Raising a 2-RDM bound without knowing the answer: 5 electrons in 7 orbitals of MgC⁺ at 3.55 Å

MgC⁺, with its nuclei 3.55 Å apart along z. We keep 5 electrons in 7 localized ROHF/cc-pVDZ orbitals of the doublet, and freeze the other 12. Filled in the mean field: 1 = s(C), 2 = σ(Mg–C). Half filled: 3 = px(C). Empty: 4 = σ*(Mg–C), 5 = py(Mg), 6 = pz(Mg), 7 = py(C).

H = Σ h_pq E_pq + ½ Σ (pq|rs)(E_pq E_rs − δ_qr E_ps), where E_pq = a_p†a_q + b_p†b_q, and a and b annihilate up and down electrons. Our bounds are for this finite model, defined by these rounded integrals, with h_pq = h_qp, (pq|rs) = (qp|rs) = (rs|pq) and all others zero. Repulsion integrals under 2 were replaced by their mean field. All energies are in millihartree.
h11 = −2588, h22 = −1503, h33 = −2259, h44 = −1938, h55 = −930, h66 = −951, h77 = −2247, h12 = −70, h14 = 30, h16 = 67, h24 = 478, h26 = −119, h46 = −33, h57 = −9
(11|11) = 593, (11|22) = 272, (11|33) = 584, (11|44) = 466, (11|55) = 136, (11|66) = 142, (11|77) = 579, (22|22) = 271, (22|33) = 266, (22|44) = 282, (22|55) = 223, (22|66) = 224, (22|77) = 265, (33|33) = 622, (33|44) = 448, (33|55) = 136, (33|66) = 142, (33|77) = 553, (44|44) = 417, (44|55) = 175, (44|66) = 176, (44|77) = 445, (55|55) = 255, (55|66) = 229, (55|77) = 137, (66|66) = 269, (66|77) = 142, (77|77) = 611
(12|12) = 31, (13|13) = 121, (14|14) = 87, (16|16) = 3, (17|17) = 119, (23|23) = 9, (24|24) = 108, (25|25) = 36, (26|26) = 40, (27|27) = 9, (34|34) = 23, (37|37) = 31, (45|45) = 17, (46|46) = 11, (47|47) = 23, (56|56) = 17
(11|14) = 10, (11|16) = −29, (11|24) = −179, (11|26) = 32, (11|46) = 21, (11|57) = −2, (22|12) = 14, (22|14) = −22, (22|16) = −4, (22|24) = −10, (22|26) = 24, (22|46) = 13, (33|12) = 7, (33|14) = −2, (33|16) = −29, (33|24) = −168, (33|26) = 32, (33|46) = 22, (33|57) = −2, (44|12) = 10, (44|14) = −10, (44|16) = −19, (44|24) = −122, (44|26) = 28, (44|46) = 20, (44|57) = −2, (55|12) = 5, (55|14) = −15, (55|16) = 4, (55|24) = 52, (55|26) = −5, (55|46) = −2, (66|12) = 7, (66|14) = −17, (66|16) = 5, (66|24) = 46, (66|26) = −21, (66|46) = −11, (77|12) = 7, (77|16) = −28, (77|24) = −166, (77|26) = 31, (77|46) = 21, (77|57) = −2
(12|14) = −51, (12|24) = −3, (12|26) = 6, (12|46) = 5, (13|23) = 4, (13|34) = −4, (13|36) = −7, (14|24) = −4, (14|26) = −4, (14|46) = −7, (15|25) = −2, (16|24) = 13, (16|46) = −2, (17|25) = 6, (17|27) = 3, (17|45) = 2, (17|47) = −4, (17|56) = 2, (17|67) = −7, (23|34) = −14, (24|26) = −9, (24|46) = −7, (25|45) = 25, (25|56) = −7, (26|46) = 20, (27|47) = −14, (45|56) = −4

We want a good lower bound on the energy E of the lowest doublet, and will compare with a trial state only at the end. The variational 2-RDM (two-electron reduced density matrix) lower bound, or bootstrap, is a semidefinite program. Its unknowns are the one- and two-body moments (expectation values), and it minimizes ⟨H⟩ under conditions that the true state meets. The moments that it finds, the minimizer, need not be those of any state. They can be taken real, and averaged over spin rotations and the changes of orbitals' signs that leave H unchanged. For an open shell, averaging over rotations makes the program smaller but the bound weaker. We start with the sum rules ⟨N⟩ = 5, ⟨E_pq N⟩ = 5⟨E_pq⟩ and ⟨S²⟩ = ¾, and with ⟨O†O⟩ ≥ 0 for every O that removes two electrons (the P condition), adds two (Q) or moves one (G). At each step we try further conditions, going on to larger ones, up to a limit, if none gains much. We shortlist them by their results, and from that list keep the cheapest that gains at least two thirds as much as the best.

For orbital 1, say, α1 = a1†a1, β1 = b1†b1, α1′ = 1 − α1, n1 = E11, m1 = 2 − n1, q1 = n1 − 1, S1 is its spin, and z1 and s1 project on zero and single occupation. Numbers are computed in floating point unless they are called proved. Proved bounds are rounded outwards. Unproved energies and gains can be off by 1 in their last digit, as we round them so that they add up. Working uses the printed numbers, an expectation value given without working uses the unrounded moments, and a 0 may be a small number rounded.

Step 1. P, Q and G give −7102.261. We show a few of the moments, rounded, in units of 10⁻⁴.
moment | meaning | minimizer
n7 | electrons in py(C) | 5326
m2 | holes in σ(Mg–C) | 5307
n4 | electrons in σ*(Mg–C) | 5072
m2n4 | holes in σ(Mg–C) times electrons in σ*(Mg–C) | 8182
q3n7 | excess electrons in px(C) times electrons in py(C) | −3801
m2n7 | holes in σ(Mg–C) times electrons in py(C) | 3448
S2·S7 | spin correlation of σ(Mg–C) and py(C) | −744
S2·S4 | spin correlation of σ(Mg–C) and σ*(Mg–C) | −531
S2·S3 | spin correlation of σ(Mg–C) and px(C) | −497
E42² | a pair from σ(Mg–C) to σ*(Mg–C) | −5850
E71² | a pair from s(C) to py(C) | −2535
E31² | a pair from s(C) to px(C) | −2503

Erdahl's T1 condition is ⟨O†O + OO†⟩ ≥ 0 for any sum O of products of three annihilators. The three-body terms cancel. T2 is like T1, but for products of a creator followed by two annihilators. The negative eigenvalues of the whole T1 matrix, over spin orbitals, add up to −4046 in those units, with most weight on products of the orbitals 137 (20%), 134 (9%), 147 (8%) and 177 (8%). Those of T2 add up to −15882, led by 2†24 (9%), 1†12 (8%), 1†14 (7%) and 4†24 (6%).

To find the numbered tests, we scan thousands of simple inequalities at the minimizer, and pick a few that it breaks, favouring short ones with a large estimated gain.

(1) While s(C) holds one electron, the other orbitals have spin 0 or 1, to make ½ in all. Then S1·S = ½(S² + S1² − (S − S1)²) is ¾ or −¼. So S1·S ≤ ¾ s1.
⟨S1·S⟩ = ⟨¾ s1 + S1·S2 + S1·S3 + S1·S4 + S1·S5 + S1·S6 + S1·S7⟩ = ¾(192) + (−164) + 304 + 134 + (−2) + (−77) + 289 = 628
⟨¾ s1 − S1·S⟩ = ¾(192) − 628 = −484, which is impossible.

(2) W = S1·S2 − 3 S1·S3 vanishes unless s(C) has an unpaired electron. If only orbital 2 has one too, W ≥ −¾, and if only 3 has, W ≥ −¾. If both have, W is −½ in the quartet and ½ ± ½√13 in the doublets. So, rounding down, W ≥ −(11/8) s1.
⟨(11/8) s1 + S1·S2 − 3 S1·S3⟩ = (11/8)(192) + (−164) − 3(304) = −812, which is impossible.

T2′ extends T2 by letting each of its two squares add its own single annihilators, on any of the same orbitals, to O. Braces limit O to some orbitals. Three sets in braces give the orbitals for each of O's three factors. We can ask that a few orbitals have a positive reduced density matrix, with only the electron numbers and spins that the other orbitals can complete. Its higher moments are new unknowns, shared with any other condition on those orbitals.
A condition's cost is its number of Lagrange multipliers: one for an equation or inequality, and r(r + 1)/2 for each spin block with r rows, which makes 3724 for P, Q and G. Its least eigenvalue is that of its matrix at the current minimizer, in the moments' units, with a row for each distinct product of operators. Its gain is the rise in the bound when we add it and solve again. A density matrix has a row for each allowed state. Higher moments are chosen to make the least eigenvalue as large as possible, even where kept conditions share them.
To search for good orbitals for a type of condition, we estimate the gains of many choices, solve with up to three of the most promising, and list the best. Other candidates may just take the orbitals of a numbered test. In all we solve with 13 conditions, and list 8.
condition | cost | least eigenvalue | gain
(2) alone | 1 | – | 2.453
(1) alone | 1 | – | 2.556
(1) for every choice of orbitals | 7 | – | 2.556
T2′ on {1,3} | 81 | −352 | 2.411
T2 on {1}†{1,2}{1,2,3,4,7} | 164 | −365 | 8.068
(2) for every choice of orbitals | 210 | – | 4.620
T1 on {1,2,3,7} | 220 | −269 | 3.232
density matrices of {1,2,3}, {1,2,4} and {1,3,7} | 312 | −40 | 12.091
We keep T2 on {1}†{1,2}{1,2,3,4,7}, and the bound rises to −7094.193.

Step 2. From here on we mostly pick moments that have changed a lot, or that a test below depends on.
moment | meaning | last minimizer | minimizer
m1 | holes in s(C) | 1760 | 1122
q3 | excess electrons in px(C) | −4505 | −5063
z1 | s(C) empty | 784 | 431
S2·S7 | spin correlation of σ(Mg–C) and py(C) | −744 | −183
E61 | an electron from s(C) to pz(Mg) | 601 | 966

The negative eigenvalues of T1 add up to −2689, led by 226 (10%), 137 (9%), 247 (8%) and 147 (8%). Those of T2 add up to −13671, led by 1†14 (5%), 2†24 (5%), 1†12 (5%) and 4†24 (5%).

(3) This tests the amplitude for moving a pair from px(C) to py(C) with the T1 operators u = a1a7b7, v = a1a3b3 and w = a2a7b7, writing (u,v) for ⟨u†v + vu†⟩.
(u,u) = ⟨α1α7β7 + α1′α7′β7′⟩ = ⟨α1′ − α1′α7 − α1′β7 + α7β7⟩ = 561 − 292 − 342 + 99 = 26
(v,v) = ⟨α1α3β3 + α1′α3′β3′⟩ = ⟨α1′ − α1′α3 − α1′β3 + α3β3⟩ = 561 − 268 − 321 + 112 = 84
(w,w) = ⟨α2α7β7 + α2′α7′β7′⟩ = ⟨α2′ − α2′α7 − α2′β7 + α7β7⟩ = 2735 − 837 − 716 + 99 = 1281
(u,v) = ⟨a7†b7†b3a3⟩ = 105
(u,w) = ⟨−a2†a1 + a2†a1α7 + a2†a1β7⟩ = −451 + 28 + 143 = −280
(v,w) = 0
For O = 6u − 4v + w, (O,O) = 36(26) + 16(84) + 1281 − 48(105) + 12(−280) − 8(0) = −4839, which is impossible.

(4) The spin of px(C) can couple to s(C) only while that holds one electron, and S1·S3 is −¾ in a singlet and ¼ in a triplet. So S1·S3 ≤ ¼ s1.
⟨¼ s1 − S1·S3⟩ = ¼(259) − 80 = −15.25, which is impossible.

The stability condition is ⟨[O†, [H, O]]⟩ ≥ 0 for every combination O of the E_pq, which keeps N and S and so can't lower the energy.
We solve with 22 conditions, and list 12.
condition | cost | least eigenvalue | gain
(4) alone | 1 | – | 0.093
(3) with any coefficients | 6 | −93 | 0.192
T1 on {1,2}{3,7}{3,7} | 39 | −102 | 0.337
(4) for every choice of orbitals | 42 | – | 0.205
density matrices of {1,2,4} and {1,3,6} | 208 | −15 | 2.638
T1 on {2,4,5,6} | 220 | −228 | 2.010
T2′ on {1,2,4} | 606 | −160 | 1.325
T2 on {1,4,6}†{1,2}{2,4,6} | 681 | −188 | 2.213
density matrix of {1,2,4,6} | 847 | −8.9 | 6.948
T1 on {2,4,5,6,7} | 875 | −228 | 2.046
stability condition | 1225 | – | 0.000
T2′ on {1,2,6}†{1,2,4,6}{1,2,4,6} | 1767 | −295 | 3.663
We keep the density matrix of {1,2,4,6}, and the bound rises to −7087.245.

Step 3.
moment | meaning | last minimizer | minimizer
m1 | holes in s(C) | 1122 | 952
n5 | electrons in py(Mg) | 135 | 436
S1·S7 | spin correlation of s(C) and py(C) | 75 | 67
S3·S6 | spin correlation of px(C) and pz(Mg) | −424 | −151
E42² | a pair from σ(Mg–C) to σ*(Mg–C) | −5940 | −6422

The negative eigenvalues of T1 add up to −2054, led by 177 (18%), 247 (17%), 137 (13%) and 147 (10%). Those of T2 add up to −8651, led by 2†24 (10%), 4†24 (8%), 7†24 (4%) and 1†17 (4%).

(5) The spin of py(C) can couple to s(C) only while that holds one electron. So S1·S7 ≤ ¼ s1.
⟨¼ s1 − S1·S7⟩ = ¼(229) − 67 = −9.75, which is impossible.

(6) X = α7 + β7 − β1′ takes integer values, so X(X − 1) ≥ 0.
⟨½X(X − 1)⟩ = ⟨β1′ − β1′α7 − β1′β7 + α7β7⟩ = 476 − 362 − 317 + 76 = −127, which is impossible.

Doublet or quartet limits O to that spin. Three-positivity is ⟨O†O⟩ ≥ 0 for every O with terms of degree one and three, with the three-body moments as new unknowns.
We solve with 25 conditions, and list 12. From a long list like this one we also drop some at random, but never the best of all.
condition | cost | least eigenvalue | gain
(5) alone | 1 | – | 0.058
density matrix of {1,7} | 15 | −32 | 0.452
(6) for every choice of orbitals | 42 | – | 0.092
quartet T2 on {1,6,7}†{1,4,5,6}{2,4,5,6} | 465 | −23 | 0.103
T1 on {1,2,3,4,6,7} | 2695 | −213 | 1.967
T2′ on {1,2,5,7} | 2928 | −115 | 0.961
T2 on {1,2,3,5,6}†{1,2,6}{1,3,7} | 4475 | −109 | 1.327
three-positivity on {1,2,5,7} | 5732 | −94 | 1.545
all of T1 | 6958 | −236 | 2.586
T2 on {1,2,3,5,7}†{1,2,4}{2,3,6,7} | 8210 | −201 | 2.022
T2′ on {1,2,3,4,7} | 10455 | −511 | 2.623
quartet T2 | 10878 | −256 | 1.558
We keep T1 on {1,2,3,4,6,7}, and the bound rises to −7085.278.

Step 4.
moment | meaning | last minimizer | minimizer
n7 | electrons in py(C) | 5398 | 6225
s3 | px(C) singly occupied | 4471 | 3627
S4·S7 | spin correlation of σ*(Mg–C) and py(C) | 391 | 172
E31² | a pair from s(C) to px(C) | −1976 | −2142
E41² | a pair from s(C) to σ*(Mg–C) | −981 | −1025

The negative eigenvalues of T1 add up to −581, led by 225 (24%), 247 (17%), 245 (11%) and 137 (8%). Those of T2 add up to −5753, led by 2†24 (10%), 4†24 (9%), 4†25 (5%) and 1†17 (4%).

We solve with 5 conditions, and list 4.
condition | cost | least eigenvalue | gain
stability condition | 1225 | – | 0.000
three-positivity on {1,2,3,7} | 5732 | −51 | 1.068
all of T1 | 6958 | −140 | 0.619
T2′ on {1,2,3,4,7} | 10455 | −344 | 2.311
We keep T2′ on {1,2,3,4,7}, and the bound rises to −7082.967.

Step 5.
moment | meaning | last minimizer | minimizer
S2·S3 | spin correlation of σ(Mg–C) and px(C) | −196 | −476
S2·S7 | spin correlation of σ(Mg–C) and py(C) | −460 | −663
S4·S7 | spin correlation of σ*(Mg–C) and py(C) | 172 | 269
E61 | an electron from s(C) to pz(Mg) | 714 | 722
E64 | an electron from σ*(Mg–C) to pz(Mg) | −1281 | −1385

The negative eigenvalues of T1 add up to −308, led by 225 (40%), 245 (24%), 147 (6%) and 247 (5%).

condition | cost | least eigenvalue | gain
density matrices of {1,2,4,5} and {1,2,5,7} | 1694 | −2.5 | 1.418
three-positivity on {1,2,3,7} | 5732 | −16 | 0.418
all of T1 | 6958 | −129 | 0.497
We keep the density matrices of {1,2,4,5} and {1,2,5,7}, and the bound rises to −7081.549.

We stop here, as the conditions' gains have become small next to their total so far.

How much is still missing? The bound has risen by 20.712, while the sum of T2's negative eigenvalues, in units of 10⁻⁴, has gone from −15882 to −937. But that sum can't see what T2 itself misses, so a small one doesn't mean a small gap. To know, we need an upper bound.
A configuration lists the number of electrons in each orbital. The upper bound comes from a trial state, here the lowest doublet eigenvector, at −7077.091. Its main configurations, with their weights rounded down, are 2200001 56.2%, 2101001 19.2%, 2002001 14.1%, 2001011 3.6%, 2100011 2.0%, 0220001 1.3%. So the gap was 25.170 and is now 4.458, with 82% of it closed.

These five additions cost 15855. Leaving out each addition in turn would lose 0.000, 2.448, 1.320, 1.429 and 1.418. So T2 on {1}†{1,2}{1,2,3,4,7} could now be dropped. For comparison, P, Q and G would leave 16.013 with all of T1 at a cost of 6958, or 6.424 with all of T2′ at a cost of 74781.

For the member of the multiplet with Sz = S, which S₊ annihilates, instead of the average over rotations, P, Q and G alone would cost 10675 and leave an energy gap of 15.717.

For the conditions that we kept, the Lagrange multipliers write H as a constant plus terms with nonnegative expectation values (a sum-of-squares certificate, too long to print). Rounding them and the trial state, checking in exact arithmetic and rounding the result outwards proves −7081.549 ≤ E ≤ −7077.090.
Evaluating the certificate in the trial state shows where the remaining gap is, rounded so as to add up: 0.228 in P, 0.158 in Q, 1.369 in G, 0.333 in the density matrix of {1,2,4,6}, 0.684 in T1 on {1,2,3,4,6,7}, 1.064 in T2′ on {1,2,3,4,7} and 0.622 in the density matrices of {1,2,4,5} and {1,2,5,7}. The other condition has under 0.001.